Bazley's projection for a perturbed oscillator in three dimensions

(a) A particle in three dimensions has H = −∇² + V with V = V₀ + P, V₀ = r² and P = r⁴/(r² + 4) (ħ²/2m = 1). E₀ is its lowest energy with angular momentum ℓ = 1. Bound E₀ from below using only matrix elements of 1/P.
(b) As in (a), with ℓ = 2.
(c) As in (a), with ℓ = 3.

Bounds are rounded outwards (lower ones down, upper ones up). Gaps and percentages come from the rounded numbers as printed.

(a) Writing ψ = rYf(r), with Y a spherical harmonic, makes f a radial function in 5 dimensions, with ∇²f = f″ + 4f′/r and weight r⁴.

With V₀ alone the levels are eₙ = 4n + 5, so E₀ ≥ 5. As P > 0, Cauchy–Schwarz gives P ≥ Σ|φᵢ⟩(M⁻¹)ᵢⱼ⟨φⱼ| over the first few eigenfunctions, with Mᵢⱼ = (φᵢ, φⱼ/P). This leaves all other levels unmoved. Here 1/P = 1/r² + 4/r⁴. In units of ‖φ₀‖², integrals are averages over e^(−r²), with ⟨rⁿ⁺²⟩/⟨rⁿ⟩ = (n + 5)/2.

Start with φ₀ = e^(−r²/2):
  M₀₀ = ⟨4/r⁴ + 1/r²⟩ = 16/3 + 2/3 = 6
The lowest level moves to 5 + 1/6 = 31/6, which is under e₁ = 9 and so bounds E₀.

Add φ₁ = (1 − 2r²/5)e^(−r²/2), of energy 9 and squared norm 2/5:
  M₀₁ = ⟨4/r⁴ − 3/(5r²) − 2/5⟩ = 16/3 − 2/5 − 2/5 = 68/15
  M₁₁ = ⟨4/r⁴ − 11/(5r²) − 4/25 + 4r²/25⟩ = 16/3 − 22/15 − 4/25 + 2/5 = 308/75
On this span the operator is diag(e) + M⁻¹diag(‖φ‖²) = [[1381/230, −51/115], [−51/46, 441/46]]. Its characteristic equation 460E² − 7172E + 26253 = 0 has no root below 5.871, which is under e₂ = 13 and so bounds E₀.

Upper bound. Take f = (4 + r²)φ with φ = e^(−4r²/5), where the prefactor cancels the denominator of P. Averaging over the normalized φ², ⟨rⁿ⁺²⟩/⟨rⁿ⟩ = 5(n + 5)/16, so ⟨r²⟩ = 25/16, ⟨r⁴⟩ = 875/256 and ⟨r⁶⟩ = 39375/4096. Then
  norm = ⟨r⁴ + 8r² + 16⟩ = 875/256 + 25/2 + 16 = 8171/256
  kinetic = ⟨64r⁶/25 + 352r⁴/25 + 484r²/25⟩ = 1575/64 + 385/8 + 121/4 = 6591/64
  potential = ⟨2r⁶ + 12r⁴ + 16r²⟩ = 39375/2048 + 2625/64 + 25 = 174575/2048
and E₀ ≤ (6591/64 + 174575/2048)/(8171/256) < 5.8972.

So 5.8710 ≤ E₀ ≤ 5.8972, a gap of 2.9% of the shift that P causes (0.894). Numerically (uncertified) E₀ ≈ 5.89416. On the same scale the lower bounds 5.0000, 5.1666 and 5.8710 miss it by 100%, 81% and 2.6%, and the upper by 0.34%.

(b) Writing ψ = r²Yf(r), with Y a spherical harmonic, makes f a radial function in 7 dimensions, with ∇²f = f″ + 6f′/r and weight r⁶.

With V₀ alone the levels are eₙ = 4n + 7, so E₀ ≥ 7. Here 1/P = 1/r² + 4/r⁴. In units of ‖φ₀‖², integrals are averages over e^(−r²), with ⟨rⁿ⁺²⟩/⟨rⁿ⟩ = (n + 7)/2.

Start with φ₀ = e^(−r²/2):
  M₀₀ = ⟨4/r⁴ + 1/r²⟩ = 16/15 + 2/5 = 22/15
The lowest level moves to 7 + 15/22 = 169/22, which is under e₁ = 11 and so bounds E₀.

Add φ₁ = (1 − 2r²/7)e^(−r²/2), of energy 11 and squared norm 2/7:
  M₀₁ = ⟨4/r⁴ − 1/(7r²) − 2/7⟩ = 16/15 − 2/35 − 2/7 = 76/105
  M₁₁ = ⟨4/r⁴ − 9/(7r²) − 12/49 + 4r²/49⟩ = 16/15 − 18/35 − 12/49 + 2/7 = 436/735
On this span the operator is diag(e) + M⁻¹diag(‖φ‖²) = [[2771/318, −95/159], [−665/318, 3883/318]]. Its characteristic equation 636E² − 13308E + 66877 = 0 has no root below 8.387, which is under e₂ = 15 and so bounds E₀.

Upper bound. Take f = (4 + r²)φ with φ = e^(−4r²/5), where the prefactor cancels the denominator of P. Averaging over the normalized φ², ⟨rⁿ⁺²⟩/⟨rⁿ⟩ = 5(n + 7)/16, so ⟨r²⟩ = 35/16, ⟨r⁴⟩ = 1575/256 and ⟨r⁶⟩ = 86625/4096. Then
  norm = ⟨r⁴ + 8r² + 16⟩ = 1575/256 + 35/2 + 16 = 10151/256
  kinetic = ⟨64r⁶/25 + 352r⁴/25 + 484r²/25⟩ = 3465/64 + 693/8 + 847/20 = 58597/320
  potential = ⟨2r⁶ + 12r⁴ + 16r²⟩ = 86625/2048 + 4725/64 + 35 = 309505/2048
and E₀ ≤ (58597/320 + 309505/2048)/(10151/256) < 8.4293.

So 8.3870 ≤ E₀ ≤ 8.4293, a gap of 3.0% of the shift that P causes (1.42). Numerically (uncertified) E₀ ≈ 8.42491. On the same scale the lower bounds 7.0000, 7.6818 and 8.3870 miss it by 100%, 52% and 2.7%, and the upper by 0.31%.

(c) Writing ψ = r³Yf(r), with Y a spherical harmonic, makes f a radial function in 9 dimensions, with ∇²f = f″ + 8f′/r and weight r⁸.

With V₀ alone the levels are eₙ = 4n + 9, so E₀ ≥ 9. Here 1/P = 1/r² + 4/r⁴. In units of ‖φ₀‖², integrals are averages over e^(−r²), with ⟨rⁿ⁺²⟩/⟨rⁿ⟩ = (n + 9)/2.

Start with φ₀ = e^(−r²/2):
  M₀₀ = ⟨4/r⁴ + 1/r²⟩ = 16/35 + 2/7 = 26/35
The lowest level moves to 9 + 35/26 = 269/26, which is under e₁ = 13 and so bounds E₀.

Add φ₁ = (1 − 2r²/9)e^(−r²/2), of energy 13 and squared norm 2/9:
  M₀₁ = ⟨4/r⁴ + 1/(9r²) − 2/9⟩ = 16/35 + 2/63 − 2/9 = 4/15
  M₁₁ = ⟨4/r⁴ − 7/(9r²) − 20/81 + 4r²/81⟩ = 16/35 − 2/9 − 20/81 + 2/9 = 596/2835
On this span the operator is diag(e) + M⁻¹diag(‖φ‖²) = [[4841/422, −147/211], [−1323/422, 6305/422]]. Its characteristic equation 844E² − 22292E + 142813 = 0 has no root below 10.927, which is under e₂ = 17 and so bounds E₀.

Upper bound. Take f = (4 + r²)φ with φ = e^(−4r²/5), where the prefactor cancels the denominator of P. Averaging over the normalized φ², ⟨rⁿ⁺²⟩/⟨rⁿ⟩ = 5(n + 9)/16, so ⟨r²⟩ = 45/16, ⟨r⁴⟩ = 2475/256 and ⟨r⁶⟩ = 160875/4096. Then
  norm = ⟨r⁴ + 8r² + 16⟩ = 2475/256 + 45/2 + 16 = 12331/256
  kinetic = ⟨64r⁶/25 + 352r⁴/25 + 484r²/25⟩ = 6435/64 + 1089/8 + 1089/20 = 93159/320
  potential = ⟨2r⁶ + 12r⁴ + 16r²⟩ = 160875/2048 + 7425/64 + 45 = 490635/2048
and E₀ ≤ (93159/320 + 490635/2048)/(12331/256) < 11.018.

So 10.927 ≤ E₀ ≤ 11.018, a gap of 4.5% of the shift that P causes (2.01). Numerically (uncertified) E₀ ≈ 11.0115. On the same scale the lower bounds 9.000, 10.346 and 10.927 miss it by 100%, 33% and 4.2%, and the upper by 0.32%.